Ground-state positivity for the XY model in a field on an open chain of four sites

Each site has a spin ½ with Pauli matrices X, Y, Z, and a string is a product of these. Without a trial state, bound ⟨O⟩ from below in every ground state, for
  H = −X₁X₂ − X₂X₃ − X₃X₄ − 3Y₁Y₂ − Y₂Y₃ − 3Y₃Y₄ − X₁ − 4X₂ − 4X₃ − X₄
    O = Y₁Y₂

Lower bounds are rounded down. Percentages come from the rounded numbers as printed.

No operator A can lower a ground state's energy E₀, so ⟨A†[H, A]⟩ = ⟨A†(H − E₀)A⟩ ≥ 0. Write Re for the Hermitian part. Squares have nonnegative means in any state. A commutator with H has mean 0 in any eigenstate. Take
  A₁ = 6Z₁ + 3iX₁Y₂ − 5iY₁
    [H, A₁] = 12iY₁X₂ + 6Z₂ − 10Z₁X₂ + 6X₁Z₂X₃ − 36iX₁Y₂ − 28Z₁ + 12iY₁ + 24X₁Z₂
    Re(A₁†[H, A₁]) = −336 + 140X₁X₂ + 192Z₁Z₂ − 48X₂ + 18X₂X₃ + 300Y₁Y₂ + 212X₁ + 30Z₁Z₂X₃
  A₂ = 9Y₁Y₂ + 3X₁X₂ − 2X₂X₃ − 3X₂ + 6Z₁Z₂ + iY₁Z₂X₃ + 5iZ₁Y₂ − iY₁Z₂
    A₂†A₂ = 166 − 24Z₁Z₂ − 118X₁X₂ − 18X₂X₃ − 120X₁ + 78X₂ − 34Y₁Y₂ + 10X₃ + 20Z₁Z₂X₃ − 2Y₁Y₂X₃ + 10X₁X₂X₃
  i[H, Y₁Z₂X₃]/2 = −Y₁Y₂ + 3X₂X₃ − 3Y₁Z₂Z₃Y₄ + Z₁Z₂X₃ − 4Y₁Y₂X₃, whose mean is 0
  i[H, Z₁Y₂]/2 = Z₁Z₂X₃ + 3X₁ − Y₁Y₂ + 4Z₁Z₂, whose mean is 0
Let W = 3Re(A₁†[H, A₁]) + 2A₂†A₂ − (i[H, Y₁Z₂X₃]/2) − 132(i[H, Z₁Y₂]/2), and compare it with O term by term:
operator | coefficient in W | in 965·O
Y₁Y₂ | 3·300 + 2·(−34) + 1 − 132·(−1) = 965 | 965
X₁X₂ | 3·140 + 2·(−118) = 184 | 0
Z₁Z₂ | 3·192 + 2·(−24) − 132·4 = 0 | 0
X₂ | 3·(−48) + 2·78 = 12 | 0
X₂X₃ | 3·18 + 2·(−18) − 3 = 15 | 0
X₁ | 3·212 + 2·(−120) − 132·3 = 0 | 0
Z₁Z₂X₃ | 3·30 + 2·20 − 1 − 132 = −3 | 0
X₃ | 2·10 = 20 | 0
Y₁Y₂X₃ | 2·(−2) + 4 = 0 | 0
X₁X₂X₃ | 2·10 = 20 | 0
Y₁Z₂Z₃Y₄ | 3 | 0
1 | 3·(−336) + 2·166 = −676 | 0
So 965·O = W + 676 − 184X₁X₂ − 12X₂ − 15X₂X₃ + 3Z₁Z₂X₃ − 20X₃ − 20X₁X₂X₃ − 3Y₁Z₂Z₃Y₄. As ⟨W⟩ ≥ 0 and no string's mean exceeds 1 in size, ⟨O⟩ ≥ (676 − 184 − 12 − 15 − 3 − 20 − 20 − 3)/965 = 419/965 ≥ 0.4341.

Numerically (uncertified) the mean is 0.459, of which the bound proves 95%.